A one-dimensional mixture of three Bose gases and one Fermi gas with contact repulsion

Spinless particles fill an infinite line, with ħ = 1, total density 1 and pair potentials λc δ(x − x′). We bound the ground-state energy per particle, E, at λ = 0.02, 0.1, 1 and 5.

Species | Density | Mass | c with A | c with B | c with C | c with D
A (boson) | 0.3 | 1 | 8 | 4 | 0 | 0
B (boson) | 0.2 | 1 | 4 | 5 | 1 | 4
C (boson) | 0.2 | 1 | 0 | 1 | 8 | 3
D (fermion) | 0.3 | 1 | 0 | 4 | 3 | –

Bounds on E and e(γ) are rounded outwards (lower ones down, upper ones up). Gaps come from the printed numbers.

A Lieb–Liniger gas of density n, inverse mass μ and coupling g has the energy density μn³e(γ)/2, with γ = g/(μn). Here e rises from γ at weak coupling to π²/3, and is enclosed from its integral equation, at the unrounded γ. The lowest state of any symmetry is bosonic, so this is a lower bound for any set of species that share μ and g. Split H into such pieces, where the μ's of those that hold a species add to at most its 1/mass, and the g's of those that hold a pair to at most its λc. The pieces' energies add to a lower bound. Like fermions never meet, so their coupling counts as ∞.

λ | Piece | n | μ | g | γ | e(γ) ≥ | Energy
0.02 | BCD | 0.7 | 0.019 | 0.02 | 1.50 | 0.8637 | 0.00281
0.02 | AB | 0.5 | 0.66 | 0.08 | 0.242 | 0.1955 | 0.00806
0.02 | CD | 0.5 | 0.021 | 0.04 | 3.81 | 1.544 | 0.00203
0.02 | A | 0.3 | 0.34 | 0.08 | 0.784 | 0.5287 | 0.00243
0.02 | C | 0.2 | 0.96 | 0.1 | 0.521 | 0.3786 | 0.00145
0.02 | D | 0.3 | 0.96 | ∞ | ∞ | 3.289 | 0.04263
So E ≥ 0.0594. Unused coupling: BD 0.06.
0.1 | BCD | 0.7 | 0.087 | 0.1 | 1.64 | 0.9188 | 0.01371
0.1 | AB | 0.5 | 0.69 | 0.4 | 1.16 | 0.7148 | 0.03083
0.1 | CD | 0.5 | 0.099 | 0.2 | 4.04 | 1.592 | 0.00985
0.1 | A | 0.3 | 0.31 | 0.4 | 4.30 | 1.644 | 0.00688
0.1 | C | 0.2 | 0.814 | 0.5 | 3.07 | 1.370 | 0.00446
0.1 | D | 0.3 | 0.814 | ∞ | ∞ | 3.289 | 0.03614
So E ≥ 0.1018. Unused coupling: BD 0.3.
1 | BCD | 0.7 | 0.33 | 1 | 4.33 | 1.649 | 0.0933
1 | AB | 0.5 | 0.668 | 4 | 12.0 | 2.433 | 0.1016
1 | CD | 0.5 | 0.668 | 2 | 5.99 | 1.916 | 0.0800
1 | A | 0.3 | 0.332 | 4 | 40.2 | 2.985 | 0.0134
1 | C | 0.2 | 0.002 | 5 | 12500 | 3.288 | 0.00003
1 | D | 0.3 | 0.002 | ∞ | ∞ | 3.289 | 0.0001
So E ≥ 0.288. Unused coupling: BD 3.
5 | BCD | 0.7 | 0.55 | 5 | 13.0 | 2.485 | 0.2344
5 | AB | 0.5 | 0.447 | 20 | 89.5 | 3.147 | 0.0879
5 | CD | 0.5 | 0.447 | 10 | 44.7 | 3.014 | 0.0842
5 | A | 0.3 | 0.553 | 20 | 121 | 3.183 | 0.0238
5 | C | 0.2 | 0.003 | 25 | 41700 | 3.288 | 0.00004
5 | D | 0.3 | 0.003 | ∞ | ∞ | 3.289 | 0.0001
So E ≥ 0.430. Unused coupling: BD 15.

From above, a group of species shares one Lieb–Liniger wavefunction, with μ averaged over its particles and g over its pairs. Groups that overlap are independent, and add the mean field λc n n′ for each two of their species. Separate domains divide the line; n is then the density inside one, and its energy is weighted by its share.

λ | Group | Domain (share) | n | μ | g | γ | e(γ) ≤ | Energy
0.02 | AB | 1 (1) | 0.5 | 1 | 0.112 | 0.224 | 0.1823 | 0.01139
0.02 | C | 1 (1) | 0.2 | 1 | 0.16 | 0.800 | 0.5372 | 0.00215
0.02 | D | 1 (1) | 0.3 | 1 | ∞ | ∞ | 3.290 | 0.04442
Mean field adds 0.00920, so E ≤ 0.0672.
0.1 | AB | 1 (1) | 0.5 | 1 | 0.56 | 1.12 | 0.6966 | 0.04354
0.1 | C | 1 (1) | 0.2 | 1 | 0.8 | 4.00 | 1.585 | 0.00634
0.1 | D | 1 (1) | 0.3 | 1 | ∞ | ∞ | 3.290 | 0.04442
Mean field adds 0.04600, so E ≤ 0.1403.
1 | A | 1 (0.59) | 30/59 | 1 | 8 | 15.7 | 2.600 | 0.1008
1 | D | 1 (0.59) | 30/59 | 1 | ∞ | ∞ | 3.290 | 0.1276
1 | B | 2 (0.41) | 20/41 | 1 | 5 | 10.3 | 2.329 | 0.0554
1 | C | 2 (0.41) | 20/41 | 1 | 8 | 16.4 | 2.623 | 0.0624
Mean field adds 0.0976, so E ≤ 0.444.
5 | A | 1 (0.74) | 15/37 | 1 | 40 | 98.7 | 3.161 | 0.0779
5 | CD | 1 (0.74) | 25/37 | 1 | ∞ | ∞ | 3.290 | 0.3755
5 | B | 2 (0.26) | 10/13 | 1 | 25 | 32.5 | 2.921 | 0.1728
So E ≤ 0.627.

Method | λ = 0.02 | λ = 0.1 | λ = 1 | λ = 5
E ≥, pieces of one species (0.03 s per λ) | 0.0532 | 0.0726 | 0.106 | 0.113
E ≥, pieces of up to two species (0.07 s) | 0.0590 | 0.0989 | 0.260 | 0.367
E ≥, pieces of up to three species (0.09 s) | 0.0594 | 0.1018 | 0.288 | 0.430
E ≥, pieces of up to four species (0.08 s) | 0.0594 | 0.1018 | 0.288 | 0.430
E ≤, all independent | 0.0673 | 0.1427 | 0.807 | 3.614
E ≤, one group | 1.6450 | 1.6450 | 1.645 | 1.645
E ≤, all apart | 0.1927 | 0.4286 | 1.163 | 1.519
E ≤, best grouping | 0.0672 | 0.1403 | 0.444 | 0.627
best gap/upper bound | 12% | 27% | 35% | 31%